Weighted clusters for the transverse-field Ising ferromagnet on a bond-depleted square lattice, J = (−1, −1, −1), h = 2.5

Spins 1/2 with Pauli matrices X, Y, Z sit on an infinite square lattice with 1/9 of its bonds removed. Its 2D cell has nine sites (A1 to A4, B, C1 to C4), and A3(1,0) is A3 shifted by (1,0) cells. Each cell's 16 bonds form three symmetry classes:
class 1, J₁ = −1: A1–A2, A1–A3(1,0), A2–A4(1,0), A3–A4 (making squares)
class 2, J₂ = −1: A1–C1, A1–C2, A2–C2(0,1), A2–C3, A3–C1, A3–C4, A4–C3, A4–C4(0,1) (making octagons)
class 3, J₃ = −1: B–C1, B–C2, B–C3(0,−1), B–C4 (making four-arm stars)
H = Σ J ZᵢZⱼ − h Σ Xᵢ counts each bond once, with h = 2.5. Bound the ground-state energy per site, e.

Bounds are rounded outwards (lower ones down, upper ones up). Unless stated otherwise, gaps and percentages come from the printed numbers.

Let z₁, z₂, z₃ be the means of ⟨ZZ⟩ over each class and x(A), x(B), x(C) those of ⟨X⟩ over each letter's sites. Then e = −(4/9)z₁ − (8/9)z₂ − (4/9)z₃ − (10/9)x(A) − (5/18)x(B) − (10/9)x(C). A site's X term anticommutes with its half of its bonds, of norm 2 at an A site, 2 at a B site and 1.5 at a C site. Their squares add, so e ≥ −(4/9)√(2.5² + 2²) − (1/9)√(2.5² + 2²) − (4/9)√(2.5² + 1.5²) ≥ −3.0745.

Any state bounds e from above. These repeat a unit along the given cell vectors, perhaps with commuting or disjoint gates on top, so that interval arithmetic can evaluate them on the infinite lattice.
optimized unit | repeated by | e ≤
nine unentangled spins | (1,0) (0,1) | −2.6636
nine spins with 16 commuting gates exp(−iθSᶻSᶻ), one a bond, in local axes | (1,0) (0,1) | −2.7056
one 9-site cluster | (1,0) (0,1) | −2.6995
two 9-site clusters joined by two 4-site gates | (1,1) (1,−1) | −2.7128

For Anderson's cluster bound, spread one cell's total couplings, −4 for z₁, −8 for z₂, −4 for z₃, −10 for x(A), −2.5 for x(B) and −10 for x(C), over the matching terms in a cluster, to make an operator W. Averaged over its symmetry copies, ⟨W⟩ = 9e in the ground state, so e ≥ λ/9 for its lowest eigenvalue λ. The weights can be tuned, and other terms added with weights that cancel over equivalent places, since neither changes that average. These are five of 37 clusters tried with tuned weights, each the best trade-off of bound and simplicity in its size range, except III, picked as a weaker contrast:
I, A1 with its four neighbours and one further site: A1, C1, C2, B, A2, A3(1,0)
II, A1 with its four neighbours and three further sites: A1, C1, C2, B, A2, A3(1,0), A3, A2(0,−1)
III, a hexagon with two of its ten neighbours: A1, A2, C3, A4, A3, C1, B, B(0,1)
IV, A1 with its four neighbours and six further sites: A1, A2, A3(1,0), A4(1,0), C1, C2, B, A3, A2(0,−1), C4, C3(0,−1)
V, A1 with its four neighbours and eight further sites: A1, A2, A3(1,0), A4(1,0), C1, C2, B, A3, A2(0,−1), C1(1,0), C2(0,1), C4, C3(0,−1)

The table has certified lower bounds on e, with the number of free weights in brackets. The gap is from a row's best bound to the best trial state's energy, relative to that energy's magnitude, 2.7128.
cluster | sites | bonds by class | equal weights | tuned weights | added pair terms | added three-site terms | gap | seconds
I | 6 | 2+2+2 | −2.8914 | −2.7954 (1) | none free | none free | 3.0% | 0.2
II | 8 | 2+4+2 | −2.8408 | −2.7661 (3) | −2.7639 (8) | −2.7638 (19) | 1.9% | 0.5
III | 8 | 2+4+2 | −2.8068 | none free | none free | none free | 3.5% | 0.1
IV | 11 | 4+6+4 | −2.8005 | −2.7499 (8) | −2.7422 (34) | not run | 1.1% | 4
V | 13 | 4+8+4 | −2.8055 | −2.7448 (10) | −2.7375 (50) | not run | 0.91% | 26
On V, tuned weights close 65% of the gap from −2.8055 and added pair terms 7.9%. The 6 sites of I beat the 8 of III by 0.0114.

Number the sites of IV from 1 to 11. Each row's terms share its weight evenly.
for | terms | equal weight | mean in a ground state of that W | tuned weight
z₁ | 1–2, 1–3 | −2 | 0.436 | −3.6
z₁ | 2–4, 3–4 | −2 | 0.392 | −0.4
z₂ | 1–5, 1–6 | −8/3 | 0.472 | −5.6
z₂ | 5–8, 6–9 | −8/3 | 0.428 | −2.2
z₂ | 8–10, 9–11 | −8/3 | 0.388 | −0.2
z₃ | 5–7, 6–7 | −2 | 0.383 | −3
z₃ | 7–10, 7–11 | −2 | 0.317 | −1
x(A) | 1 | −5/3 | 0.694 | −6.8
x(A) | 2, 3 | −10/3 | 0.849 | −2.1
x(A) | 4 | −5/3 | 0.863 | −0.1
x(A) | 8, 9 | −10/3 | 0.836 | −1
x(B) | 7 | −2.5 | 0.825 | −2.5
x(C) | 5, 6 | −5 | 0.797 | −9.3
x(C) | 10, 11 | −5 | 0.890 | −0.7
Equal weights let x(A) be 0.694 on site 1 but 0.863 on the equivalent site 4. Tuning gives these two terms the weights −6.8 and −0.10, and both means become 0.807 in a mixture of the tuned W's lowest states. With these rounded weights, interval Cholesky factorization proves W ≥ −24.7499, so e ≥ −2.7500. The table's −2.7499 comes from a separate certificate, with the weights tuned to seven decimals.

That optimum still tells apart operators that the lattice makes equivalent. Added terms equalize the sets (a), (b) and (c) in turn, each the best of up to four tried, using four of the 26 further free weights.
set | added terms | mean just before its turn | weight
(a) | Z₁Z₄ | 0.310 | −1
(a) | Z₂Z₃ | 0.408 | 1
(b) | Z₁Z₁₀, Z₁Z₁₁ | 0.277 | −0.3
(b) | Z₆Z₈, Z₅Z₉ | 0.295 | 0.1
(b) | Z₈Z₁₁, Z₉Z₁₀ | 0.342 | 0.2
(c) | Y₁Y₄ | −0.040 | −0.4
(c) | Y₂Y₃ | −0.001 | 0.4
The 14 earlier weights are now −4, 0, −5.9, −2, −0.1, −3, −1, −8.2, −0.7, −0.5, −0.6, −2.5, −9.4, −0.6. With this rounding, W ≥ −24.7041, so e ≥ −2.7449, a gain of 0.0051. With unrounded weights, the three steps bring 54.6%, 19.8% and 25.6% of the gain. The table's −2.7422 comes from a separate certificate, with all 34 free weights tuned to seven decimals.

The best lower bound is the table's entry for V with added pair terms, whose certificate isn't printed. So −2.7375 ≤ e ≤ −2.7128, which is 0.0492 to 0.0739 below the unentangled state's −2.6636. Quantum Monte Carlo on 900 sites at temperature 1/10 gives an uncertified −2.7145 ± 0.0006, 93% of the way from the lower bound to the upper.
uncertified mean | optimum of cluster V | best trial state | difference × coefficient in e
z₁ | 0.4065 | 0.4382 | −0.0141
z₂ | 0.3790 | 0.4096 | −0.0272
z₃ | 0.3698 | 0.4064 | −0.0163
x(A) | 0.8005 | 0.7614 | 0.0434
x(B) | 0.8095 | 0.7781 | 0.0087
x(C) | 0.8471 | 0.8202 | 0.0299
The last column adds up to 0.0244, which differs from cluster V's gap of 0.0247 owing to rounding.

Retuning cluster IV, without added terms, at other values of h gives these bounds, beside some of its uncertified means:
h | e ≥ | x(A) | x(B) | x(C)
1 | −1.9224 | 0.26 | 0.26 | 0.33
1.5 | −2.1070 | 0.41 | 0.42 | 0.50
2 | −2.3790 | 0.61 | 0.62 | 0.68
3 | −3.1859 | 0.90 | 0.90 | 0.92
3.5 | −3.6496 | 0.94 | 0.94 | 0.95
4.5 | −4.6094 | 0.97 | 0.97 | 0.98
Used as a trial state at another h, the original ground state has energy e + (−(4/9)x(A) − (1/9)x(B) − (4/9)x(C))(h − 2.5), which can't be below that row's bound. Since e ≤ −2.7128, h = 3.5 gives (4/9)x(A) + (1/9)x(B) + (4/9)x(C) ≤ (−3.6496 + 2.7128)/(−1) ≤ 0.937 and h = 2 gives (4/9)x(A) + (1/9)x(B) + (4/9)x(C) ≥ (−2.3790 + 2.7128)/0.5 ≥ 0.667.